Bottom of the lowest band, from local energies, in a rhombohedral lattice with space group R3̄m

A particle in the infinite continuum has H = −∇² + V, where

V = 0.1 C₁ + 0.1 C₂
C₁ = cos(x + z) + cos(y − z) + cos(x − y − z)
C₂ = cos(x − 2z) + cos(y + 2z) + cos(x − y + 2z)

The coordinates are the phases bᵢ·r of the conventional cell's reciprocal basis, so ∇² = ∂x² + ∂x∂y + ∂y² + 0.25∂z², with energies in units of ħ²b₁²/2m. Reciprocal vectors G = (h, j, l) have integer entries with j + l − h divisible by 3, and |G|² = h² + hj + j² + 0.25l². Bound the least energy E₀, which is measured from V's mean.

Bounds are rounded outwards (lower ones down, upper ones up). Percentages come from the printed numbers.

Term by term V ≥ −(0.1×3 + 0.1×3) = −0.6, and subdividing the cell proves V ≥ v = −0.338. To improve on E₀ ≥ −0.338, write H = (∇ + ∇S)†·(∇ + ∇S) + ε, with S real and periodic. Here ε = V + ∇²S − |∇S|² is the local energy of exp(−S). The first term is nonnegative and annihilates exp(−S), so min ε ≤ E₀ ≤ max ε (Barta).

Build S from C₁ and C₂. Each symmetrized wave C below has −∇²C = tC, so its coefficient in ∇Cᵢ·∇Cⱼ is that in CᵢCⱼ times (tᵢ + tⱼ − t)/2.

wave | t | size at most
C₁ | 1.25 | 3
C₂ | 2 | 3
C₃ = cos 3z | 2.25 | 1
C₄ = cos(2x − y) + cos(x − 2y) + cos(x + y) | 3 | 3
C₅ = cos(2x − z) + cos(2y + z) + cos(2x − 2y + z) | 4.25 | 3
C₆ = cos(2x + 2z) + cos(2y − 2z) + cos(2x − 2y − 2z) | 5 | 3
C₇ = cos(x + 4z) + cos(y − 4z) + cos(x − y − 4z) | 5 | 3
C₈ = [cos(2x − y) + cos(x − 2y) + cos(x + y)] cos 3z | 5.25 | 3
C₉ = cos(2x − 4z) + cos(2y + 4z) + cos(2x − 2y + 4z) | 8 | 3

C₁² = 3/2 + C₂ + C₄ + (1/2) C₆, so |∇C₁|² = 15/8 + (1/4) C₂ − (1/4) C₄ − (5/8) C₆
C₁C₂ = C₁ + (3/2) C₃ + (1/2) C₅ + C₈, so ∇C₁·∇C₂ = C₁ + (3/4) C₃ − (1/4) C₅ − C₈
C₂² = 3/2 + C₄ + C₇ + (1/2) C₉, so |∇C₂|² = 3 + (1/2) C₄ − (1/2) C₇ − C₉

For S = s₁C₁ + s₂C₂, ε has mean −1.875 s₁² − 3 s₂², and its terms include C₁ times 0.1 − 1.25 s₁ − 2 s₁s₂ and C₂ times 0.1 − 2 s₂ − 0.25 s₁².

The coefficients 0.08 and 0.05 would make ∇²S cancel V. Tuned for a term-by-term estimate, S = 0.074 C₁ + 0.049 C₂ gives
ε = −0.0174705 + 0.000248 C₁ + 0.000631 C₂ − 0.005439 C₃ + 0.0001685 C₄ + 0.001813 C₅ + 0.0034225 C₆ + 0.0012005 C₇ + 0.007252 C₈ + 0.002401 C₉.
The waves add up to at most 0.05685 in size, so E₀ ≥ −0.0744.

Tuned for the true minimum, S = 0.069 C₁ + 0.048 C₂ gives
ε = −0.015838875 + 0.007126 C₁ + 0.00280975 C₂ − 0.004968 C₃ + 0.00003825 C₄ + 0.001656 C₅ + 0.002975625 C₆ + 0.001152 C₇ + 0.006624 C₈ + 0.002304 C₉.
At (π, π/2, 0), ε ≈ −0.0322, and subdivision proves −0.0362 ≤ ε ≤ 0.054 everywhere.

Since min ε is concave in S, it can be maximized numerically, and then proved by subdivision. The listed waves join S in order of their terms' sizes in the last ε above. The shortfall is measured from the upper end of −0.01755173 ≤ E₀ ≤ −0.01755172, which Ritz's method and a Schur complement give in 774 fully symmetric functions (the ground state is positive, so it has that symmetry).

waves in S | rounded coefficients of C₁, C₂ | E₀ ≥ | relative shortfall | time
C₁ and C₂ | 0.069, 0.048 | −0.0361 | 106% | 0.1 s
+ C₆, C₈ | 0.073, 0.048 | −0.0319 | 82% | 0.1 s
+ C₃, C₅, C₉ | 0.074, 0.049 | −0.0203 | 16% | 0.7 s
+ C₄, C₇ | 0.074, 0.049 | −0.01848 | 5.3% | 0.6 s
+ 9 more from the previous row's ε | 0.074, 0.049 | −0.01776 | 1.2% | 0.8 s
+ 18 more from the previous row's ε | 0.074, 0.049 | −0.0175585 | 0.039% | 1.2 s

Second-order perturbation theory gives −0.1²×(3/2)/1.25 − 0.1²×(3/2)/2 ≈ −0.01950, which is provably too low, by about 11% of |E₀|.

Scale V by λ, and compare the first row's bound and relative shortfall with those of the Schur complement on the 3 functions of least t, which lowers λV among the rest to a floor proved afresh for each λ. Barta's bounds use the unrounded coefficients.

λ | E₀ at most | floor of λV | rounded coefficients in S | Barta | Schur
0.25 | −0.001185831 | −0.0844 | 0.019, 0.012 | −0.00262 (121%) | −0.001185862 (0.0026%)
1 | −0.01755172 | −0.338 | 0.069, 0.048 | −0.0361 (106%) | −0.017580 (0.16%)
4 | −0.220 | −1.36 | 0.20, 0.16 | −0.385 (75%) | −0.243 (10%)
16 | −2.15 | −5.41 | 0.47, 0.43 | −2.91 (35%) | −4.51 (110%)

Barta's bound is the higher only at λ = 16.